Effective mass along ∇y from the ground state's density, in a body-centred orthorhombic lattice with space group I222

In the infinite continuum, H = −∇² + (∇²√ρ)/√ρ has ground state √ρ, where

ρ = 1 − 0.5 C₁ + 0.25 C₂ − 0.7 C₃
C₁ = cos x cos z
C₂ = cos y cos z
C₃ = sin x sin y sin 2z

The coordinates are the phases of the reciprocal basis vectors, in which ∇² = ∂x² + 1.5∂y² + 0.5∂z². For small k along ∇y the lowest band is φ|k|². Bound φ = m/m*, which is also a mean-field condensate's superfluid fraction at this density.

Bounds are rounded outwards (lower ones down, upper ones up). Percentages come from the printed numbers.

For periodic u, the state √ρ exp(iκ(y + u)) has energy κ²J, where J = ⟨ρ|∇(y + u)|²⟩ is a mean over the cell. The best u is exact to order κ², so φ = min J/1.5. Subdividing the cell proves 0.18 ≤ ρ ≤ 1.82, so φ ≥ 0.18. By Cauchy–Schwarz, any conserved current also gives a lower bound. A uniform one gives φ ≥ 1/⟨1/ρ⟩ ≥ 0.81, and straight streamlines (Leggett) the mean of each line's harmonic mean, φ ≥ 0.90. At fixed y, ρ averages to 1, so no u(y) improves on φ ≤ 1.

Any u has a residual r = ∇·ρ∇(y + u), and correcting it would lower J by exactly ⟨r (−∇·ρ∇)⁻¹ r⟩. Replacing ρ there by its extremes puts the minimum between J − R/0.18 and J − R/1.82, where R = ⟨r (−∇²)⁻¹ r⟩. These 15 waves are needed, with −∇²f = tf:

wave | t | mean square
f₁ = sin y cos z | 2 | 1/4
f₂ = sin x cos y sin 2z | 4.5 | 1/8
f₃ = sin x sin z | 1.5 | 1/4
f₄ = cos x sin y | 2.5 | 1/4
f₅ = cos x sin y cos 2z | 4.5 | 1/8
f₆ = sin x sin 3z | 5.5 | 1/4
f₇ = sin 2x cos y sin z | 6 | 1/8
f₈ = sin 2y | 6 | 1/2
f₉ = sin x cos 2y sin z | 7.5 | 1/8
f₁₀ = sin 2y cos 2z | 8 | 1/4
f₁₁ = cos 2x sin 2y | 10 | 1/4
f₁₂ = sin 2x cos y sin 3z | 10 | 1/8
f₁₃ = sin x cos 2y sin 3z | 11.5 | 1/8
f₁₄ = sin 2y cos 4z | 14 | 1/4
f₁₅ = cos 2x sin 2y cos 4z | 18 | 1/8

∇y·∇C₁ = 0, ∇y·∇C₂ = −1.5 f₁ and ∇y·∇C₃ = 1.5 f₂. So u = 0 has r = −0.375 f₁ − 1.05 f₂ and R = 0.375²×(1/4)/2 + 1.05²×(1/8)/4.5 ≈ 0.04820, giving 0.821 ≤ φ ≤ 0.983, which gains nothing from below. Next vary u in f₁ and f₂.

−∇·(C₁∇f₁) = (3/4) f₄ + (5/4) f₅
−∇·(C₂∇f₁) = (3/4) f₈ + f₁₀
−∇·(C₃∇f₁) = −(1/8) f₃ + (3/8) f₆ − (5/8) f₉ − (9/8) f₁₃
−∇·(C₁∇f₂) = (9/8) f₇ + (13/8) f₁₂
−∇·(C₂∇f₂) = (1/2) f₃ + f₆ + (5/4) f₉ + (7/4) f₁₃
−∇·(C₃∇f₂) = (3/8) f₈ − (5/8) f₁₁ − (7/8) f₁₄ + (9/8) f₁₅

With coefficients c₁ and c₂, J = 1.5 + 0.1875 c₁ + 0.2625 c₂ + 0.5 c₁² + 0.5625 c₂². Near its minimum, u = −0.19 f₁ − 0.23 f₂ has J ≈ 1.4518 and
r = 0.005 f₁ − 0.015 f₂ + 0.045375 f₃ − 0.07125 f₄ − 0.11875 f₅ + 0.007625 f₆ − 0.129375 f₇ − 0.02475 f₈ + 0.155 f₉ + 0.0475 f₁₀ + 0.100625 f₁₁ − 0.186875 f₁₂ + 0.25025 f₁₃ + 0.140875 f₁₄ − 0.181125 f₁₅.
Then R ≈ 0.00408 (its largest parts being 17% from f₁₃, 12% from f₄ and 11% from f₁₂), so 0.952 ≤ φ ≤ 0.967. The best u has the symmetry of ∇y·∇ρ, and all such waves up to a cutoff give:

symmetrized waves in u | J/1.5 ≤ | φ ≥ | φ ≤ | width/(1 − φ) | time
5 with t ≤ 4.5 | 0.968 | 0.955 | 0.966 | 31% | 2 ms
11 with t ≤ 6 | 0.9667 | 0.9568 | 0.9657 | 25% | 0.9 ms
26 with t ≤ 12 | 0.9652 | 0.9615 | 0.9649 | 9.5% | 0.9 ms
63 with t ≤ 22 | 0.96449 | 0.96393 | 0.96444 | 1.4% | 1 ms
140 with t ≤ 38 | 0.964357 | 0.964278 | 0.964349 | 0.20% | 2 ms
313 with t ≤ 64.5 | 0.9643364 | 0.9643300 | 0.9643358 | 0.016% | 6 ms
481 with t ≤ 86.5 | 0.9643350 | 0.9643333 | 0.9643348 | 0.0042% | 12 ms

So 1.0369842 ≤ m*/m ≤ 1.0369859. Second order in ρ − 1 gives 1 − 0.04820/1.5, which is provably too high, by about 9.9% of 1 − φ. Along ∇x, φ lies in [0.9388, 0.9389], so that direction is heavier. Along ∇z, φ lies in [0.9429, 0.9430], so that direction is heavier.

Changing the modulation gives:

ρ | second order | certified φ
1 − 0.25 C₁ + 0.125 C₂ − 0.35 C₃ | 0.9920 | [0.9917, 0.9918]
1 + 0.25 C₂ − 0.7 C₃ | 0.9679 | [0.9660, 0.9661]
1 − 0.5 C₁ − 0.7 C₃ | 0.9796 | [0.9779, 0.9780]
1 − 0.5 C₁ + 0.25 C₂ | 0.9883 | [0.9874, 0.9875]